Anticommutation bounds for Ising bonds with mixed axes on a fan of 3 triangles

With Pauli matrices X, Y, Z on 5 sites, H is the sum of
−XᵢXⱼ on i–j = 1–5, 2–3, 4–5
−ZᵢZⱼ on i–j = 1–2, 2–5, 3–4, 3–5
Bound its lowest eigenvalue E₀.

Bounds, including those on the stars' eigenvalues, are rounded outwards (lower ones down, upper ones up). Percentages come from the printed bounds.

The 7 terms alone give E₀ ≥ −7×1 = −7. If strings P anticommute in pairs, (Σ cP)² = Σ c². Split H into such groups, and add up their minima:
  −X₁X₅ − Z₂Z₅ ≥ −√2
  −X₂X₃ − Z₃Z₅ ≥ −√2
  −X₄X₅ − Z₃Z₄ ≥ −√2
  −Z₁Z₂ ≥ −1
So E₀ ≥ −3×√2 − 1 ≥ −5.243.

Halving some terms between two groups does better:
  −0.5X₁X₅ − Z₁Z₂ ≥ −√1.25
  −0.5X₁X₅ − Z₃Z₅ ≥ −√1.25
  −X₂X₃ − Z₂Z₅ ≥ −√2
  −X₄X₅ − Z₃Z₄ ≥ −√2
So E₀ ≥ −2×√1.25 − 2×√2 ≥ −5.065.

Or split H into stars, each with half of each of one site's bonds. Their lowest eigenvalues are at least −0.708 for {1,4}, −1.119 for {2,3} and −1.415 for {5}, so E₀ ≥ −5.069.

From above, take a stabilizer state with Z₁Z₂ = Z₂Z₅ = Z₃Z₄ = Z₃Z₅ = +1. The other 3 terms average 0, as each anticommutes with one of these (X₁X₅ with Z₁Z₂, X₂X₃ with Z₁Z₂, X₄X₅ with Z₂Z₅). So E₀ ≤ −4×1 = −4.

Diagonalization certifies −4.55228 ≤ E₀ ≤ −4.55227. Relative to that upper bound, the groups are 11% off, the stars 11% and the stabilizer state 12%. A moment bound minimizes ⟨H⟩ requiring only ⟨O†O⟩ ≥ 0, for O in the span of 1 and:
  the 15 single Paulis (12 moments after symmetry): no gain over −7
  the 7 terms, knowing only which anticommute (Lovász): E₀ ≥ −5.001, 9.9% off
  the terms, with their true products (11 moments): E₀ ≥ −5.001, 9.9% off
  + all strings on a site or bond (43 moments): E₀ ≥ −4.687, 3.0% off
  + products of touching terms (43 moments): E₀ ≥ −4.55228, <0.001% off
  + products of any two terms (43 moments): E₀ ≥ −4.55228, <0.001% off

Uncertified means of each type of term:
term | Lovász | last relaxation | a ground state
XX | 0.600 | 0.432 | 0.432
ZZ | 0.800 | 0.814 | 0.814